Slowest relaxation of a stirred mixture of 3 species

N particles react by
2A ⇌ A + B, k = 9 forward, 3 back
2A ⇌ 2B, k = 18 forward, 2 back
A + B ⇌ 2B, k = 3 forward, 1 back
A + B ⇌ B + C, k = 6 forward, 3 back
A + C ⇌ 2C, k = 4 forward, 2 back
2B ⇌ 2C, k = 8 forward, 18 back
at rates k·nn′/N, or k·n(n − 1)/N for like reactants. Bound the master equation's least nonzero decay rate Δ, over all compositions, as N → ∞.

All bounds are rounded outwards (lower ones down, upper ones up). The percentage width comes from the printed bounds.

Write dp/dt = −Hp/N. Detailed balance holds at A:B:C = 1:3:2, so H is similar to a sum of positive terms hᵢⱼ, one for each pair of particles. Two particles: H = [[54,−3,0,−4,0,0], [−18,12,0,−2,−3,0], [0,0,4,0,0,−4], [−36,−3,0,22,0,−36], [0,−6,0,0,3,0], [0,0,−4,−16,0,40]] on AA,AB,AC,BB,BC,CC. So a pair term has norm at most 63.371.

Upper bounds. The fractions obey a′ = −45a² − 6ab − 4ac + 5b² + 3bc + 2c², b′ = 45a² − 21b² + 36c², c′ = 6ab + 4ac + 16b² − 3bc − 38c². Near an equilibrium, linear observables are eigenfunctions up to an error of order 1/√N, so each nonzero eigenvalue x of the linearized dynamics is at least Δ. Its matrix is minus the Jacobian. For example, by composition A:B:C,
1:3:2 has [[116,−30,−13], [−90,126,−144], [−26,−96,157]]/6, x(2x² − 133x + 1986) = 0, so Δ ≤ (133 − √1801)/4 ≤ 22.641.

Lower bounds. H² sums products of pair terms that coincide (≥ 0), share one particle (T) or are disjoint (R ≥ 0). If T + tR ≥ κH for n particles and some fixed t, averaging over the n-subsets of N particles gives T + tR(n − 3)/(N − 3) ≥ κH(N − 2)/(n − 2). For large N the left side is at most H², so Δ ≥ κ/(n − 2). For n = 3, κ is the least generalized eigenvalue away from the zero mode. On the class of connected states on which H acts:
AAA,AAB,AAC,ABB,ABC,ACC,BBB,BBC,BCC,CCC: H = [[162,−6,0,−4,0,0,0,0,0,0], [−54,78,0,−8,−3,0,−12,0,0,0], [0,0,62,0,−3,−4,0,−4,0,0], [−108,−24,0,46,0,−36,−6,−6,0,0], [0,−12,−18,0,19,0,0,−2,−10,0], [0,0,−8,−16,0,48,0,0,0,−12], [0,−36,0,−6,0,0,66,0,−36,0], [0,0,−36,−12,−3,0,0,28,0,−108], [0,0,0,0,−10,0,−48,0,46,0], [0,0,0,0,0,−8,0,−16,0,120]], T = [[17658,−972,0,−486,9,0,96,24,0,0], [−8748,3510,54,−336,−246,216,−786,36,318,0], [0,36,896,48,−45,−264,0,−56,12,48], [−13122,−1008,216,1770,81,−1152,−396,−354,144,1080], [324,−984,−270,108,276,72,432,−26,−384,0], [0,288,−528,−512,24,752,96,256,0,−1488], [2592,−2358,0,−396,324,216,2922,18,−1800,0], [1296,216,−504,−708,−39,1152,36,1470,12,−9288], [0,1272,72,192,−384,0,−2400,8,1698,0], [0,0,64,320,0,−992,0,−1376,0,9648]], κ = −1.032
That proves nothing.

Lower bounds on Δ as n grows. Knabe's version uses only the n-particle gap ε and the pair term's norm, and the other columns are κ/(n − 2):
n | largest matrix | gap ε of H ≥ | Knabe (ε − 63.371)/(n − 2) | t = 0 | t = 1 | t = 100 | seconds
3 | 10 | 8.288 | none | fails (≈ −1.0) | fails (≈ −1.0) | fails (≈ −1.0) | 0.02
4 | 15 | 16.94 | none | 3.02 | 5.43 | 22.21 | 0.02
5 | 21 | 28.46 | none | 4.15 | 7.55 | 22.46 | 0.03
7 | 36 | 60.15 | none | 4.81 | 10.8 | 22.559 | 0.03
10 | 66 | 129.3 | 8.24 | 5.16 | 15.4 | 22.595 | 0.04
15 | 136 | 301 | 18.2 | 5.39 | 20.4 | 22.614 | 0.1
25 | 351 | 528.4 | 20.2 | 5.56 | 21.3 | 22.626 | 0.6

So 22.626 ≤ Δ ≤ 22.641, a width of 0.066% of the upper bound. A worst state (uncertified) at n = 25, t = 100 has mean composition 19:48:33%, against 17:50:33% for the best equilibrium above.